An electron in an orthorhombic nanocrystal with 8 facets

In nm, the crystal is cut out by x ≤ 4, y ≤ 5 and x + z ≤ 5, with their images under all sign changes. Bound the lowest eigenvalue λ of the continuum −∇² with hard walls, and the confinement energy 38.1λ/m meV for an effective mass of m = 0.25 electron masses.

Bounds are rounded outwards (lower ones down, upper ones up). Gaps, percentages and energies in meV come from the printed bounds.

facet | copies | corners | area | distance from (0, 0, 0) | copies×area/distance
x = 4 | 2 | (4, −5, −1), (4, 5, −1), (4, 5, 1), (4, −5, 1) | 20 | 4 | 10
y = 5 | 2 | (−4, 5, −1), (−4, 5, 1), (0, 5, 5), (4, 5, 1), (4, 5, −1), (0, 5, −5) | 48 | 5 | 96/5
x + z = 5 | 4 | (4, −5, 1), (4, 5, 1), (0, 5, 5), (0, −5, 5) | 40√2 | 5√2/2 | 64

The volume is 160/3 + 160 + 800/3 = 480, and a ball of that volume has a lower level (Faber–Krahn), so λ ≥ 0.4183. A trial state that is constant on scaled copies of the surface gives λ ≤ π²Σ(area/distance)/(3×volume) ≈ π²×93.200/(3×480.00), at most 0.6388.

The section at height z or −z has the area S = 80 for 0 ≤ z ≤ 1 and 100 − 20z for 1 ≤ z ≤ 5. By Faber–Krahn in the plane it costs at least V = (2.4048255…)²π/S, so the lowest level of −f″ + Vf is a lower bound. With each slab's least V, integrate −f″ + Vf = 0.38f downwards from f(5) = 0:

down to z | largest S | V ≥ | −f′/f
4.75 | 5.000 | 3.63 | 4.27
4.5 | 10.00 | 1.81 | 2.27
4.25 | 15.00 | 1.21 | 1.59
4 | 20.00 | 0.908 | 1.23
3.75 | 25.00 | 0.726 | 1.01
3.5 | 30.00 | 0.605 | 0.852
3.25 | 35.00 | 0.519 | 0.731
3 | 40.00 | 0.454 | 0.634
2.75 | 45.00 | 0.403 | 0.552
2.5 | 50.00 | 0.363 | 0.482
2.25 | 55.00 | 0.330 | 0.419
2 | 60.00 | 0.302 | 0.361
1.75 | 65.00 | 0.279 | 0.308
1.5 | 70.00 | 0.259 | 0.258
1.25 | 75.00 | 0.242 | 0.210
1 | 80.00 | 0.227 | 0.163
0.75 | 80.00 | 0.227 | 0.119
0.5 | 80.00 | 0.227 | 0.079
0.25 | 80.00 | 0.227 | 0.040
0 | 80.00 | 0.227 | 0.0012

With no node and f still growing at the middle, λ ≥ 0.38. Among states even under x → −x, y → −y and z → −z, Liu's Crouzeix–Raviart bound (9918 faces) puts the first two levels above 0.472 and 1.12. Given the second, Lehmann–Goerisch turns each Ritz upper bound into a lower one, here with polynomials on 59 tetrahedra:

degree | functions | lower | upper | gap/upper | time
2 | 81 | 0.4951 | 0.5042 | 1.8% | 20 ms
3 | 269 | 0.49890 | 0.49917 | 0.054% | 40 ms
4 | 634 | 0.499008 | 0.499047 | 0.0078% | 80 ms
6 | 2131 | 0.4990265 | 0.4990323 | 0.0012% | 0.4 s

With 0.4990265 ≤ λ ≤ 0.4990323, the energy is 76.0516 to 76.0526 meV, of which Faber–Krahn proves 84% and the slices 76%. The lowest level that is odd under x → −x lies in [1.12207, 1.12259], by the same method, so it is 94.950 to 95.032 meV higher. The lowest level that is odd under y → −y lies in [0.795091, 0.795138], by the same method, so it is 45.119 to 45.128 meV higher. The lowest level that is odd under z → −z lies in [1.08571, 1.08580], by the same method, so it is 89.409 to 89.425 meV higher.